Two bosons in a tilted box, in one dimension

Two bosons (ħ = m = 1) move in the continuum between hard walls at x = ±8, in the potential v(x) = 0.05x. They have the Rydberg-dressed repulsion w(r) = 0.5/[1 + (r/2)⁶]. E is the lowest level, and E′ the second level.

Bounds, including those on one-particle levels, are rounded outwards (lower ones down, upper ones up). Gaps come from the printed numbers.

The lowest one-particle levels are:
orbital | free wavenumber | energy to first order in v | certified at least
1 | (1/16)π | 0.019 + 0 | −0.149
2 | (1/8)π | 0.077 + 0 | 0.040
3 | (3/16)π | 0.173 + 0 | 0.195
4 | (1/4)π | 0.308 + 0 | 0.341
5 | (5/16)π | 0.482 + 0 | 0.507
Dropping w gives E ≥ −2 × 0.149 = −0.298.

A preliminary trial state gives E ≤ −0.08. Bazley's inequality w ≥ P[P(w + c)⁻¹P]⁻¹P − c holds for any projection P and shift c > 0. If P keeps the orbital products with energy under the cutoff −0.08 + c, all others stay at or above −0.08, and a finite matrix gives the bound. For the orbitals (1,1) alone, ⟨w⟩ ≈ 0.331 would become 1/3.433 − 0.1 ≈ 0.191 at c = 0.1. The cutoff 0.02 keeps (1,1) and (1,2), where 1/(w + 0.1) ≈ [[3.433, −1.191], [−1.191, 5.032]]. From unrounded entries and orbital energies, H becomes [[−0.0789, 0.0751], [0.0751, 0.0088]], which gives −0.123. The best trial state's main configurations in the first eight orbitals have these uncertified weights.
orbitals | energy | in that matrix's lowest state | in the best trial state
(1,1) | −2 × 0.149 = −0.298 | 0.7521 | 0.5440
(1,2) | −0.149 + 0.040 = −0.109 | 0.2479 | 0.2783
(2,2) | 2 × 0.040 = 0.080 | left out | 0.0799
(1,3) | −0.149 + 0.195 = 0.046 | left out | 0.0716
(1,4) | −0.149 + 0.341 = 0.192 | left out | 0.0127
(2,3) | 0.040 + 0.195 = 0.235 | left out | 0.0073
(1,5) | −0.149 + 0.507 = 0.358 | left out | 0.0025
all others | – | under 0.0005 | 0.0037

Rayleigh–Ritz gives upper bounds, and gaps are relative to w's effect, 0.211.
c | cutoff | states | lower | upper | gap | time
0.1 | 0.02 | 2 | −0.123 | −0.006 | 55% | 50 ms
0.3 | 0.22 | 5 | −0.092 | −0.080 | 5.7% | 50 ms
1 | 0.92 | 18 | −0.08766 | −0.08678 | 0.42% | 50 ms
3 | 2.92 | 58 | −0.08719 | −0.08697 | 0.10% | 50 ms
10 | 9.92 | 199 | −0.0871237 | −0.0871205 | 0.0015% | 0.12 s
At the fixed cutoff 2.92, c = 0.15 gives −0.088837, c = 1.5 gives −0.087373, c = 3 gives −0.087188 and c = 3.3 gives only the omitted states' 2.92 − 3.3 = −0.38. Altogether −0.0871237 ≤ E ≤ −0.0871205.

The same method encloses the other states.
state | bound without w | main orbitals and weight | lower | upper | minus E
second level | −0.109 | (1,3), 41% | 0.0504068 | 0.0504098 | [0.1375273, 0.1375335]
third level | 0.046 | (1,4), 45% | 0.1826413 | 0.1826441 | [0.2697618, 0.2697678]

Other repulsions give:
w | E | E′ − E
0.05/[1 + (r/2)⁶] | [−0.26406, −0.26405] | [0.17940, 0.17942]
0.125/[1 + (r/2)⁶] | [−0.21956, −0.21954] | [0.16462, 0.16465]
0.25/[1 + (r/2)⁶] | [−0.15810, −0.15809] | [0.14380, 0.14382]
0.75/[1 + (r/2)⁶] | [−0.05747, −0.05746] | [0.14572, 0.14574]